Onsager's lower bound for Am⁸⁴⁺

Am⁸⁴⁺ (sodium-like americium) has 11 electrons and a fixed nucleus, with H = Σᵢ(−½∇ᵢ² − 95/rᵢ) + W (continuum, nonrelativistic, atomic units), where W sums 1/rᵢⱼ over 55 pairs. Bound its lowest energy E by replacing W with a one-electron potential.

Bounds are rounded outwards (lower ones down, upper ones up). Gaps and percentages come from the printed numbers.

The Hartree–Fock determinant [Ne] 3s ²S gives E ≤ −17654. Its repulsion, 879, is a spherical Hartree energy of 1045 less X = 166 for exchange and self-interaction. Dropping W leaves hydrogenic shells with 2, 8 and 1 electrons, so E ≥ −95²(2/2 + 8/8 + 1/18) ≥ −18552.

Smear each electron into a unit cloud ∝ exp(−|x − xᵢ|²/s²). By Newton's theorem two clouds repel by at most 1/rᵢⱼ, and the 11 clouds minus any screening charge σ have positive Coulomb energy, a square that we drop. If σ is a sum of Gaussians with charges q and radii a,

W ≥ Σᵢu(rᵢ) − D,  u(r) = Σq erf(r/√(a² + s²))/r − 1/(√(2π)s),  D = ΣΣqq′/√(π(a² + a′²)).

The electrons are now independent, so E is at least the sum of the 11 lowest levels of −½∇² − 95/r + u, less D. One Gaussian, with q = 10.3, a = 0.048 and s = 0.023, makes u = 10.3 erf(r/√0.002833)/r − 1/(0.023√(2π)) and D = 10.3²/(0.048√(2π)) ≤ 881.75. Sturm counts bound the levels from below, per electron: 1s² −4319.39, 2s² −996.86, 2p⁶ −982.12, 3s −437.91, so E ≥ −16963.13 − 881.75 ≥ −17845.

Mean radii run from 0.016 to 0.15, so let each electron take, at each r, the allowed s that makes u largest. Each row refits the parameters (the first four rows start from the later ones), and its gap is measured from −17654.

Gaussians in σ | total charge | allowed widths | E ≥ | gap | gap/X | seconds
1 | 10.3 | 0.023 | −17845 | 191 | 1.15 | 0.5
3 | 11 | 0.022 | −17840 | 186 | 1.12 | 0.4
3 | 10.9 | 0.016, 0.032 | −17814 | 160 | 0.964 | 0.6
3 | 10.9 | 0.014, 0.024, 0.043 | −17805 | 151 | 0.910 | 0.4
1 | 9.9 | all | −17813 | 159 | 0.958 | 0.4
2 | 10.7 | all | −17797 | 143 | 0.861 | 0.5
3 | 11 | all | −17796 | 142 | 0.855 | 1

Of the first row's gap, more Gaussians alone remove 2.6%, free widths alone 17%, and both 26%.

With the single width 0.022, (q, a) = (1.3, 0.023), (7.4, 0.049), (2.3, 0.1) gives D ≤ 902.14 and, per electron, the lower bounds 1s² −4313.66, 2s² −995.55, 2p⁶ −980.69, 3s −435.14, so E ≥ −16937.70 − 902.14 ≥ −17840.

The last row's (q, a) = (1.8, 0.016), (6.1, 0.046), (3.1, 0.1) gives D ≤ 952.25 (the unrounded sum of self-energies near 80.8, 323, 38.3 and cross terms near 254, 62.2, 194). At a few radii, with one term for each Gaussian and the smeared electron's self-energy last, adding the terms as rounded:

r | best s | u(r) | screened charge 95 − ru
0.01 | 0.011 | 96 + 143 + 35 − 36 = 238 | 92.6
0.02 | 0.014 | 73 + 135 + 34 − 28 = 214 | 90.7
0.05 | 0.025 | 35.4 + 100.4 + 31.5 − 16.0 = 151.3 | 87.4
0.1 | 0.047 | 17.9 + 59.1 + 24.8 − 8.5 = 93.3 | 85.7
0.2 | 0.10 | 9.0 + 30.2 + 14.8 − 4.0 = 50.0 | 85.0

Its lowest levels, beside those of the bare nucleus:

subshell | electrons | −95²/2n² | level ≥ | running sum
1s | 2 | −4513 | −4288.78 | −8577.56
2s | 2 | −1128 | −991.40 | −10560.36
2p | 6 | −1128 | −976.30 | −16418.16
3s | 1 | −501 | −424.68 | −16842.84

So E ≥ −16842.84 − 952.25 ≥ −17796, and the gap of 142 is 0.80% of the upper bound's size and 16% of the repulsion. Deleting each Gaussian in turn, without refitting, costs 65, 307 and 36.

Evaluating each step in the determinant splits the gap (uncertified):

source | first row | last row
smearing | 103.4 | 66.5
square: clouds about their mean | 81.8 | 73.7
square: that mean minus σ | 4.7 | 0.1
the rest: orbital relaxation, mesh and rounding | 1.1 | 1.7

The hole energy, u minus the potential of σ, stands in for exchange. Per electron:

orbital | ⟨r⟩ | s there | exchange | hole energy | ratio
1s | 0.016 | 0.013 | −32.8 | −49.4 | 1.5
2s | 0.065 | 0.031 | −12.1 | −21.2 | 1.8
2p | 0.055 | 0.027 | −12.0 | −24.4 | 2.0
3s | 0.15 | 0.073 | −3.94 | −9.34 | 2.4

Summed over the determinant's electrons, hole energies overshoot exchange by 33, 93 and 5.4 in shells n = 1, 2 and 3. The gap is 34% of the 3s orbital's binding energy, 422.